Effective mass along ∇x from the ground state's density, in a body-centred cubic lattice with space group Ia3̄

In the infinite continuum, H = −∇² + (∇²√ρ)/√ρ has ground state √ρ, where

ρ = 1 + 0.5 C₁ + 0.8 C₂
C₁ = sin 2x cos y sin z + cyclic
C₂ = cos 2x cos 2y cos 2z

For small k along ∇x the lowest band is φ|k|². Bound φ = m/m*, which is also a mean-field condensate's superfluid fraction at this density. “+ cyclic” adds the two images, under x → y → z → x, of all the terms before it in its sum.

Bounds and percentage ranges are rounded outwards (lower limits down, upper ones up). Percentages come from the printed numbers.

For periodic u, the state √ρ exp(iκ(x + u)) has energy κ²J, where J = ⟨ρ|∇(x + u)|²⟩ is a mean over the cell. The best u is exact to order κ², so φ = min J. Subdividing the cell proves 0.05 ≤ ρ ≤ 1.95, so φ ≥ 0.05. By Cauchy–Schwarz, any conserved current also gives a lower bound. A uniform one gives φ ≥ 1/⟨1/ρ⟩ ≥ 0.76, and straight streamlines (Leggett) the mean of each line's harmonic mean, φ ≥ 0.79. At fixed x, ρ averages to 1, so no u(x) improves on φ ≤ 1.

Any u has a residual r = ∇·ρ∇(x + u), and correcting it would lower J by exactly ⟨r (−∇·ρ∇)⁻¹ r⟩. Replacing ρ there by its extremes puts the minimum between J − R/0.05 and J − R/1.95, where R = ⟨r (−∇²)⁻¹ r⟩. These 40 waves are needed, with −∇²f = tf:

wave | t | mean square
f₁ = cos 2x cos y sin z | 6 | 1/8
f₂ = cos x sin 2y cos z | 6 | 1/8
f₃ = sin x sin y sin 2z | 6 | 1/8
f₄ = sin 2x cos 2y cos 2z | 12 | 1/8
f₅ = cos y sin z | 2 | 1/4
f₆ = sin 2x | 4 | 1/2
f₇ = sin 2x cos 2z | 8 | 1/4
f₈ = cos 3y sin z | 10 | 1/4
f₉ = cos y sin 3z | 10 | 1/4
f₁₀ = cos 3x sin 2y cos z | 14 | 1/8
f₁₁ = sin 3x sin y sin 2z | 14 | 1/8
f₁₂ = cos 2x cos 3y sin z | 14 | 1/8
f₁₃ = cos 2x cos y sin 3z | 14 | 1/8
f₁₄ = sin x sin 3y sin 2z | 14 | 1/8
f₁₅ = cos x sin 2y cos 3z | 14 | 1/8
f₁₆ = sin 4x | 16 | 1/2
f₁₇ = cos 4x cos y sin z | 18 | 1/8
f₁₈ = cos x sin 4y cos z | 18 | 1/8
f₁₉ = sin x sin y sin 4z | 18 | 1/8
f₂₀ = cos 3y sin 3z | 18 | 1/4
f₂₁ = sin 4x cos 2y | 20 | 1/4
f₂₂ = sin 4x cos 2z | 20 | 1/4
f₂₃ = sin 2x cos 4y | 20 | 1/4
f₂₄ = sin 3x sin 3y sin 2z | 22 | 1/8
f₂₅ = cos 3x sin 2y cos 3z | 22 | 1/8
f₂₆ = cos 2x cos 3y sin 3z | 22 | 1/8
f₂₇ = sin 4x cos 2y cos 2z | 24 | 1/8
f₂₈ = sin 2x cos 4y cos 2z | 24 | 1/8
f₂₉ = cos 4x cos 3y sin z | 26 | 1/8
f₃₀ = cos 4x cos y sin 3z | 26 | 1/8
f₃₁ = cos 3x sin 4y cos z | 26 | 1/8
f₃₂ = sin 3x sin y sin 4z | 26 | 1/8
f₃₃ = cos x sin 4y cos 3z | 26 | 1/8
f₃₄ = sin x sin 3y sin 4z | 26 | 1/8
f₃₅ = sin 4x cos 4y | 32 | 1/4
f₃₆ = sin 4x cos 4z | 32 | 1/4
f₃₇ = cos 4x cos 3y sin 3z | 34 | 1/8
f₃₈ = cos 3x sin 4y cos 3z | 34 | 1/8
f₃₉ = sin 3x sin 3y sin 4z | 34 | 1/8
f₄₀ = sin 4x cos 4y cos 4z | 48 | 1/8

∇x·∇C₁ = 2 f₁ + f₂ − f₃ and ∇x·∇C₂ = −2 f₄. So u = 0 has r = f₁ + 0.5 f₂ − 0.5 f₃ − 1.6 f₄ and R = 1²×(1/8)/6 + 0.5²×(1/8)/6 + 0.5²×(1/8)/6 + 1.6²×(1/8)/12 ≈ 0.05792, giving −0.159 ≤ φ ≤ 0.971, which gains nothing from below. Next vary u in f₁, f₂ and f₄.

−∇·(C₁∇f₁) = (3/8) f₂ − (3/8) f₃ + (7/8) f₁₀ + (7/8) f₁₁ − (7/8) f₁₄ − (7/8) f₁₅ + f₁₆ + (5/4) f₂₁ − (5/4) f₂₂ + (11/8) f₂₄ − (11/8) f₂₅ − (3/2) f₂₇
−∇·(C₂∇f₁) = (1/4) f₅ − (1/4) f₈ + (1/4) f₉ − (3/4) f₁₇ + (3/4) f₂₀ − (5/4) f₂₉ + (5/4) f₃₀ + (7/4) f₃₇
−∇·(C₁∇f₂) = (3/8) f₁ + (3/8) f₃ + (1/8) f₅ + (1/4) f₆ + (1/2) f₇ − (5/8) f₈ + (5/8) f₉ + (7/8) f₁₁ − (7/8) f₁₂ + (7/8) f₁₃ + (7/8) f₁₄ − (9/8) f₂₀ − (5/4) f₂₃ + (11/8) f₂₄ − (11/8) f₂₆ − (3/2) f₂₈
−∇·(C₂∇f₂) = (3/4) f₁₈ + (5/4) f₃₁ + (5/4) f₃₃ + (7/4) f₃₈
−∇·(C₁∇f₄) = −(1/2) f₅ − f₈ + f₉ + (3/2) f₁₇ + (3/2) f₁₈ − (3/2) f₁₉ + (3/2) f₂₀ + 2 f₂₉ − 2 f₃₀ − 2 f₃₁ − 2 f₃₂ + 2 f₃₃ + 2 f₃₄ − (5/2) f₃₇ − (5/2) f₃₈ + (5/2) f₃₉
−∇·(C₂∇f₄) = f₁₆ + 2 f₃₅ + 2 f₃₆ + 3 f₄₀

With coefficients c₁, c₂ and c₄, J = 1 − 0.25 c₁ − 0.125 c₂ + 0.4 c₄ + 0.75 c₁² + 0.046875 c₁c₂ + 0.75 c₂² + 1.5 c₄². Near its minimum, u = 0.16 f₁ + 0.08 f₂ − 0.13 f₄ has J ≈ 0.948 and
r = 0.025 f₁ − 0.01 f₂ − 0.485 f₃ − 0.04 f₄ − 0.0695 f₅ − 0.01 f₆ − 0.02 f₇ − 0.008 f₈ + 0.008 f₉ − 0.07 f₁₀ − 0.105 f₁₁ + 0.035 f₁₂ − 0.035 f₁₃ + 0.035 f₁₄ + 0.07 f₁₅ + 0.024 f₁₆ + 0.1935 f₁₇ + 0.0495 f₁₈ − 0.0975 f₁₉ + 0.0465 f₂₀ − 0.1 f₂₁ + 0.1 f₂₂ + 0.05 f₂₃ − 0.165 f₂₄ + 0.11 f₂₅ + 0.055 f₂₆ + 0.12 f₂₇ + 0.06 f₂₈ + 0.29 f₂₉ − 0.29 f₃₀ − 0.21 f₃₁ − 0.13 f₃₂ + 0.05 f₃₃ + 0.13 f₃₄ + 0.208 f₃₅ + 0.208 f₃₆ − 0.3865 f₃₇ − 0.2745 f₃₈ + 0.1625 f₃₉ + 0.312 f₄₀.
Then R ≈ 0.00984 (its largest parts being 50% from f₃, 6.1% from f₅ and 5.6% from f₃₇), so 0.75 ≤ φ ≤ 0.95. The best u has the symmetry of ∇x·∇ρ, and all such waves up to a cutoff give:

symmetrized waves in u | J ≤ | φ ≥ | φ ≤ | width/(1 − φ) | time
10 with t ≤ 12 | 0.943 | 0.841 | 0.940 | 155% | 1 ms
25 with t ≤ 20 | 0.942 | 0.859 | 0.940 | 127% | 1 ms
56 with t ≤ 36 | 0.938 | 0.917 | 0.937 | 31% | 2 ms
130 with t ≤ 62 | 0.9365 | 0.9305 | 0.9363 | 9.1% | 4 ms
288 with t ≤ 106 | 0.9361 | 0.9348 | 0.9361 | 2.0% | 8 ms
412 with t ≤ 134 | 0.93603 | 0.93547 | 0.93601 | 0.84% | 14 ms

So 1.06836 ≤ m*/m ≤ 1.06899. The table's percentages take 1 − φ as 0.06399. Second order in ρ − 1 gives 1 − 0.05792, which is provably too high, by 9.4% to 11% of 1 − φ.

Changing the modulation gives:

ρ | second order | certified φ
1 + 0.25 C₁ + 0.4 C₂ | 0.9855 | [0.9852, 0.9853]
1 − 0.25 C₁ − 0.4 C₂ | 0.9855 | [0.9850, 0.9851]
1 + 0.8 C₂ | 0.9733 | [0.9716, 0.9718]
1 + 0.5 C₁ | 0.9688 | [0.9683, 0.9684]